One electron on the bare nuclei of C₅H₇NO (SMILES COc1ccc[nH]1)

The 14 nuclei of C₅H₇NO are fixed by this idealized Z-matrix, in bohr and degrees:
C1
O2 C1 2.7
C3 O2 2.5 C1 116
C4 C3 2.6 O2 135 C1 0
C5 C4 2.7 C3 108 O2 180
C6 C5 2.6 C4 107 C3 0
N7 C6 2.6 C5 108 C4 0
H8 C1 2.05 O2 108 C3 180
H9 C1 2.05 O2 111 C3 −60
H10 C1 2.05 O2 111 C3 60
H11 C4 2.05 C3 126 O2 0
H12 C5 2.05 C4 127 C3 180
H13 C6 2.05 C5 131 C4 180
H14 N7 1.9 C3 124 O2 0
One nonrelativistic electron in ℝ³ has H = −½Δ − Σ Zᵢ/rᵢ in atomic units. We enclose the deepest levels of this ion, C₅H₇NO⁵¹⁺.

Bounds are rounded outwards (lower ones down, upper ones up). Percentages come from the printed numbers.

Near a nucleus Z, the other 13 attract by Φ + U₁ + U₂ + …, where the multipole Uₗ has the angular mean square (Mₗrˡ)²/(2l+1), so M₁ is the field. Its 1s level should be near e = −Z²/2 − Φ. Distances are shown rounded, but all sums use them unrounded.
C1: Φ = 8/2.7 + 6/4.41 + 6/5.55 + 6/8.13 + 6/8.66 + 7/6.82 + 3×1/2.05 + 1/5.40 + 1/9.81 + 1/10.6 + 1/7.56 ≈ 9.838, so e ≈ −27.838. The fields, 1.1 from O2, 0.31 from C3, 0.24 from H8, 0.24 from H9 and 9 more, combine to M₁ = 1.61; M₂ = 0.377 and M₃ = 0.250.
O2: Φ = 6/2.7 + 6/2.5 + 6/4.71 + 6/6.77 + 6/6.59 + 7/4.38 + 1/3.86 + 2×1/3.93 + 1/5.57 + 1/8.72 + 1/8.37 + 1/4.88 ≈ 10.678, so e ≈ −42.678. The fields, 0.96 from C3, 0.82 from C1, 0.37 from N7, 0.27 from C4 and 9 more, combine to M₁ = 1.61; M₂ = 0.590 and M₃ = 0.241.
C3: Φ = 6/4.41 + 8/2.5 + 6/2.6 + 6/4.29 + 6/4.26 + 7/2.61 + 1/6.10 + 2×1/4.99 + 1/4.15 + 1/6.27 + 1/6.19 + 1/3.997 ≈ 13.732, so e ≈ −31.732. The fields, 1.3 from O2, 1.0 from N7, 0.89 from C4, 0.33 from C6 and 9 more, combine to M₁ = 0.247; M₂ = 0.847 and M₃ = 0.352.
C4: Φ = 6/5.55 + 8/4.71 + 6/2.6 + 6/2.7 + 6/4.26 + 7/4.19 + 1/7.56 + 2×1/5.51 + 1/2.05 + 1/4.26 + 1/6.28 + 1/6.02 ≈ 11.928, so e ≈ −29.928. The fields, 0.89 from C3, 0.82 from C5, 0.40 from N7, 0.36 from O2 and 9 more, combine to M₁ = 1.65; M₂ = 0.543 and M₃ = 0.229.
C5: Φ = 6/8.13 + 8/6.77 + 6/4.29 + 6/2.7 + 6/2.6 + 7/4.21 + 1/10.1 + 2×1/8.11 + 2×1/4.24 + 1/2.05 + 1/6.04 ≈ 10.983, so e ≈ −28.983. The fields, 0.89 from C6, 0.82 from C4, 0.40 from N7, 0.33 from C3 and 9 more, combine to M₁ = 1.78; M₂ = 0.506 and M₃ = 0.226.
C6: Φ = 6/8.66 + 8/6.59 + 2×6/4.26 + 6/2.6 + 7/2.6 + 1/10.3 + 2×1/8.98 + 1/6.24 + 1/4.15 + 1/2.05 + 1/4.03 ≈ 11.179, so e ≈ −29.179. The fields, 1.0 from N7, 0.89 from C5, 0.33 from C4, 0.33 from C3 and 9 more, combine to M₁ = 1.86; M₂ = 0.546 and M₃ = 0.261.
N7: Φ = 6/6.82 + 8/4.38 + 6/2.61 + 6/4.19 + 6/4.21 + 6/2.6 + 1/8.24 + 2×1/7.46 + 1/6.18 + 1/6.19 + 1/4.06 + 1/1.9 ≈ 11.656, so e ≈ −36.156. The fields, 0.89 from C6, 0.88 from C3, 0.42 from O2, 0.34 from C4 and 9 more, combine to M₁ = 1.62; M₂ = 0.569 and M₃ = 0.260.

Cutting space into disjoint balls and their exterior, with Neumann conditions, lowers every level. For a nucleus alone in a ball of radius d, the slopes of hydrogen's regular s and p solutions at Zd give floors, in units of Z²: O (d = 0.7) has its first two levels above −0.503×64 and −0.181×64; N (d = 0.8) has its first two levels above −0.503×49 and −0.181×49; C (d = 0.8) has its first two levels above −0.509×36 and −0.193×36; H (d = 0.6) has no level under −2.557. In C3's ball the others attract by at most Σ Z/(distance − 0.8) ≈ 6/3.61 + 8/1.7 + 6/1.8 + 6/3.49 + 6/3.46 + 7/1.81 + 1/5.30 + 2×1/4.19 + 1/3.35 + 1/5.47 + 1/5.39 + 1/3.20, which rounds up to 18.7. The exterior's potential is harmonic, so it is lowest on some ball's surface. For each ball, here are that attraction, the floors under its first two levels, and the floor under the potential on its surface.
ball | others | first | second | surface
C1 | 12.9 | −31.3 | −19.9 | −20.4
O2 | 13.4 | −45.6 | −25.0 | −24.9
C3 | 18.7 | −37.1 | −25.7 | −26.2
C4 | 15.7 | −34.1 | −22.7 | −23.2
C5 | 14.4 | −32.8 | −21.4 | −21.9
C6 | 14.8 | −33.2 | −21.8 | −22.3
N7 | 15.5 | −40.2 | −24.4 | −24.3
H14 (the worst H) | 14.8 | −17.4 | – | −16.5
So at most 7 levels lie under ρ = −26.2, set by C3's surface, and the ground energy is at least −45.6, against −1352 for the united atom.

With that count, Temple's lower bound lies about σ²/(−26.2 − e) under the energy of a trial function with variance σ². A plain 1s has σ² ≈ M₁²/Z² + 9M₂²/2Z⁴ + 45M₃²/Z⁶. The factor 1 + Σ Uₗ(1/(lZ²) + r/((l+1)Z)), over l ≤ L, cancels those multipoles and gains about 9M₁²/4Z⁴ + 15M₂²/2Z⁶ + 525M₃²/8Z⁸.
C1: σ² ≈ 1.61²/36 + 0.377²/288 + 0.250²/1037 ≈ 0.073, and with every remainder bounded it is at most 0.074, costing 0.074/1.64 = 0.045. Polarizing gains 0.0045 + 2.3×10⁻⁵ + 2.4×10⁻⁶, and leaves σ² ≤ 0.0012, 0.00030, 0.00022 for L = 1, 2, 3.
O2: σ² ≈ 1.61²/64 + 0.590²/910 + 0.241²/5825 ≈ 0.041, and with every remainder bounded it is at most 0.041, costing 0.041/16.5 = 0.0025. Polarizing gains 0.0014 + 1.0×10⁻⁵ + 2.3×10⁻⁷, and leaves σ² ≤ 0.00044, 3.0×10⁻⁵, 1.7×10⁻⁵ for L = 1, 2, 3.
C3: σ² ≈ 0.247²/36 + 0.847²/288 + 0.352²/1037 ≈ 0.0043, and with every remainder bounded it is at most 0.0045, costing 0.0045/5.53 = 0.00081. Polarizing gains 0.00011 + 0.00012 + 4.8×10⁻⁶, and leaves σ² ≤ 0.0028, 0.00016, 1.8×10⁻⁵ for L = 1, 2, 3.
C4: σ² ≈ 1.65²/36 + 0.543²/288 + 0.229²/1037 ≈ 0.077, and with every remainder bounded it is at most 0.078, costing 0.078/3.73 = 0.021. Polarizing gains 0.0047 + 4.7×10⁻⁵ + 2.0×10⁻⁶, and leaves σ² ≤ 0.0016, 0.00027, 0.00021 for L = 1, 2, 3.
C5: σ² ≈ 1.78²/36 + 0.506²/288 + 0.226²/1037 ≈ 0.089, and with every remainder bounded it is at most 0.090, costing 0.090/2.78 = 0.032. Polarizing gains 0.0055 + 4.1×10⁻⁵ + 2.0×10⁻⁶, and leaves σ² ≤ 0.0016, 0.00032, 0.00026 for L = 1, 2, 3.
C6: σ² ≈ 1.86²/36 + 0.546²/288 + 0.261²/1037 ≈ 0.097, and with every remainder bounded it is at most 0.098, costing 0.098/2.98 = 0.033. Polarizing gains 0.0060 + 4.8×10⁻⁵ + 2.7×10⁻⁶, and leaves σ² ≤ 0.0019, 0.00040, 0.00032 for L = 1, 2, 3.
N7: σ² ≈ 1.62²/49 + 0.569²/534 + 0.260²/2614 ≈ 0.054, and with every remainder bounded it is at most 0.055, costing 0.055/9.96 = 0.0055. Polarizing gains 0.0025 + 2.1×10⁻⁵ + 7.7×10⁻⁷, and leaves σ² ≤ 0.00080, 8.3×10⁻⁵, 5.1×10⁻⁵ for L = 1, 2, 3.

Lehmann's method treats the 7 functions together: if (H−λ)(H−ρ) is negative on the span of m of them, m levels lie between λ and ρ. Terms between sites are bounded by Cauchy–Schwarz. This and Ritz's upper bounds take 1.0 s of interval arithmetic. The table has each level's enclosure without polarization, its widths before rounding as L grows, and the best enclosure.
level | near | L=0 | widths at L=1, 2, 3 | best | width/Φ
1 | O2 | [−42.6803, −42.6777] | 3×10⁻⁵, 2×10⁻⁶, 9×10⁻⁷ | [−42.6792074, −42.6792065] | 8×10⁻⁶%
2 | N7 | [−36.1616, −36.1561] | 8×10⁻⁵, 8×10⁻⁶, 5×10⁻⁶ | [−36.158598, −36.158592] | 5×10⁻⁵%
3 | C3 | [−31.73234, −31.73153] | 0.0005, 3×10⁻⁵, 4×10⁻⁶ | [−31.731764, −31.731759] | 4×10⁻⁵%
4 | C4 | [−29.950, −29.928] | 0.0004, 7×10⁻⁵, 5×10⁻⁵ | [−29.93322, −29.93316] | 0.0005%
5 | C6 | [−29.213, −29.179] | 0.0006, 0.0001, 0.0001 | [−29.1856, −29.1854] | 0.002%
6 | C5 | [−29.016, −28.983] | 0.0006, 0.0001, 9×10⁻⁵ | [−28.98872, −28.98862] | 0.0009%
7 | C1 | [−27.884, −27.838] | 0.0007, 0.0002, 0.0001 | [−27.8430, −27.8428] | 0.002%

The C levels spread over at least 3.88, from C3 up to C1. To more digits C6's e is in [−29.1793002, −29.1793001], so level 5 lies between 0.00609 and 0.00630 below it. The balls' −45.6 was 6.8% too low.